Shifting the density of three strictly correlated dipoles on 9 sites of a square lattice

A finite lattice model has three dipoles, at most one per site. The sites are A (0,0), B (0,1), C (1,1), D (6,0), E (3,1), F (4,1), G (5,1), H (6,1), J (4,2):

  A           D
  B C   E F G H
          J

The dipolar pair energy 200/r³ is rounded to w = 200, 71, 25, 18, 9, 7, 6, 3, 3, 2, 2, 2, 1, 1 at squared distances r² = 1, 2, 4, 5, 8, 9, 10, 16, 17, 20, 25, 26, 36, 37. For 0 ≤ x ≤ 0.6 the mean occupations are ρ = A x, B x, C 0.1, D 0.3, E 0.2, F 0.5, G 1 − x, H 0.6 − x, J 0.3. A plan is a mixture of configurations (lists of occupied sites) with these means, and V(x) is the least mean repulsion of any plan.

The pair energies are
    B   C D  E   F   G   H   J
A 200  71 1  6   3   2   1   2
B     200 1  7   3   2   1   3
C         2 25   7   3   2   6
D            6  18  71 200   9
E              200  25   7  71
F                  200  25 200
G                      200  71
H                           18

Lower bounds. For a potential u on the sites, let c be the least of repulsion minus summed u over the 84 configurations. Averaging over a plan gives V(x) ≥ c + Σ u_i ρ_i(x), a line of slope u_A + u_B − u_G − u_H. Each u below is optimal at the stated x, and a configuration that attains c is in brackets.
1. At x = 0, u = (0, 0, 5, 84, 32, 225, 396, 220, 87) has c = 205 − 621 = −416 (AFG) and Σuρ = 698.7 − 616x, so V ≥ 282.7 − 616x.
2. At x = 0.6, u = (184, 185, 60, 0, 17, 68, 63, 7, 59) has c = 206 − 437 = −231 (ABF) and Σuρ = 128.3 + 299x, so V ≥ −102.7 + 299x.
3. Lines 1 and 2 cross at x ≈ 0.42, where u = (0, 0, 5, 69, 31, 203, 252, 76, 73) has c = 22 − 272 = −250 (ADF) and Σuρ = 448.4 − 328x, so V ≥ 198.4 − 328x.
4. Lines 1 and 3 cross at x ≈ 0.29, where u = (0, 0, 5, 76, 32, 211, 382, 206, 81) has c = 205 − 593 = −388 (AFG) and Σuρ = 665.1 − 588x, so V ≥ 277.1 − 588x.
5. Lines 2 and 3 cross at x ≈ 0.48, where u = (55, 56, 60, 0, 17, 188, 183, 7, 59) has c = 81 − 303 = −222 (ACF) and Σuρ = 308.3 − 79x, so V ≥ 86.3 − 79x.
6. Lines 3 and 4 cross at x ≈ 0.30, where u = (0, 0, 5, 76, 31, 210, 259, 83, 80) has c = 22 − 286 = −264 (ADF) and Σuρ = 467.3 − 342x, so V ≥ 203.3 − 342x.
7. Lines 3 and 5 cross at x ≈ 0.45, where u = (54, 54, 59, 0, 16, 188, 183, 7, 58) has c = 81 − 301 = −220 (ACF) and Σuρ = 307.7 − 82x, so V ≥ 87.7 − 82x.

Upper bounds. At both ends, and wherever the highest line changes, a plan attains it:
x = 0: 0.4 FGH + 0.3 DGJ + 0.2 EGH + 0.1 CFG costs 0.4·425 + 0.3·151 + 0.2·232 + 0.1·210 = 282.7.
Lines 1 and 4, x = 5.6/28 = 0.2: 0.3 DGJ + 0.2 AFG + 0.2 BFH + 0.2 EGH + 0.1 CFG costs 0.3·151 + 0.2·205 + 0.2·29 + 0.2·232 + 0.1·210 = 159.5.
Lines 4 and 6, x = 73.8/246 = 0.3: 0.3 BFH + 0.2 AFG + 0.2 DEG + 0.1 AGJ + 0.1 CGJ + 0.1 DGJ costs 0.3·29 + 0.2·205 + 0.2·102 + 0.1·75 + 0.1·80 + 0.1·151 = 100.7.
Lines 6 and 3, x = 4.9/14 = 0.35: 0.25 BFH + 0.2 AGJ + 0.2 DEG + 0.15 AFG + 0.1 BDF + 0.1 CGJ costs 0.25·29 + 0.2·75 + 0.2·102 + 0.15·205 + 0.1·22 + 0.1·80 = 83.6.
Lines 3 and 7, x = 110.7/246 = 0.45: 0.3 BDF + 0.2 AEG + 0.2 AGJ + 0.15 BFH + 0.1 CGJ + 0.05 AFG costs 0.3·22 + 0.2·33 + 0.2·75 + 0.15·29 + 0.1·80 + 0.05·205 = 50.8.
Lines 7 and 5, x = 1.4/3 = 7/15: 0.3 BDF + 7/30 AGJ + 0.2 AEG + 2/15 BFH + 1/15 CGJ + 1/30 ACF + 1/30 BFG costs 0.3·22 + (7/30)·75 + 0.2·33 + (2/15)·29 + (1/15)·80 + (1/30)·81 + (1/30)·205 = 1483/30.
Lines 5 and 2, x = 189/378 = 0.5: 0.3 BDF + 0.2 AEG + 0.2 AGJ + 0.1 ACF + 0.1 BFH + 0.1 BGJ costs 0.3·22 + 0.2·33 + 0.2·75 + 0.1·81 + 0.1·29 + 0.1·76 = 46.8.
x = 0.6: 0.2 ABF + 0.2 AEG + 0.2 BDF + 0.2 BGJ + 0.1 ACF + 0.1 ADJ costs 0.2·206 + 0.2·33 + 0.2·22 + 0.2·76 + 0.1·81 + 0.1·12 = 76.7.
Mixing neighbouring plans attains it in between, so V is exact throughout. Its greatest sag below its end-to-end chord is 79, and relative to that the largest gap was 47% with 2 lines, 9.5% with 3 or 4, 0.84% with 5 and 0.063% with 6.

At a kink two potentials are optimal, so their difference stops a combination of counts n from fluctuating:
x | slope | in every optimal plan
0.2 | −616 → −588 | 7n(FGH) + 4n(D) + 3n(J) = 14, and also n(DFGH) = 2
0.3 | −588 → −342 | 123n(GH) + n(EFJ) = 124
0.35 | −342 → −328 | n(ABCE) = 1
0.45 | −328 → −82 | 41n(ABC) + 18n(EFJ) = 59
7/15 | −82 → −79 | 2n(B) + n(ACEJ) = 2
0.5 | −79 → 299 | 43n(AB) − 40n(FG) = 3
For any bias b between −79 and 299, V(x) − bx is least at x = 0.5.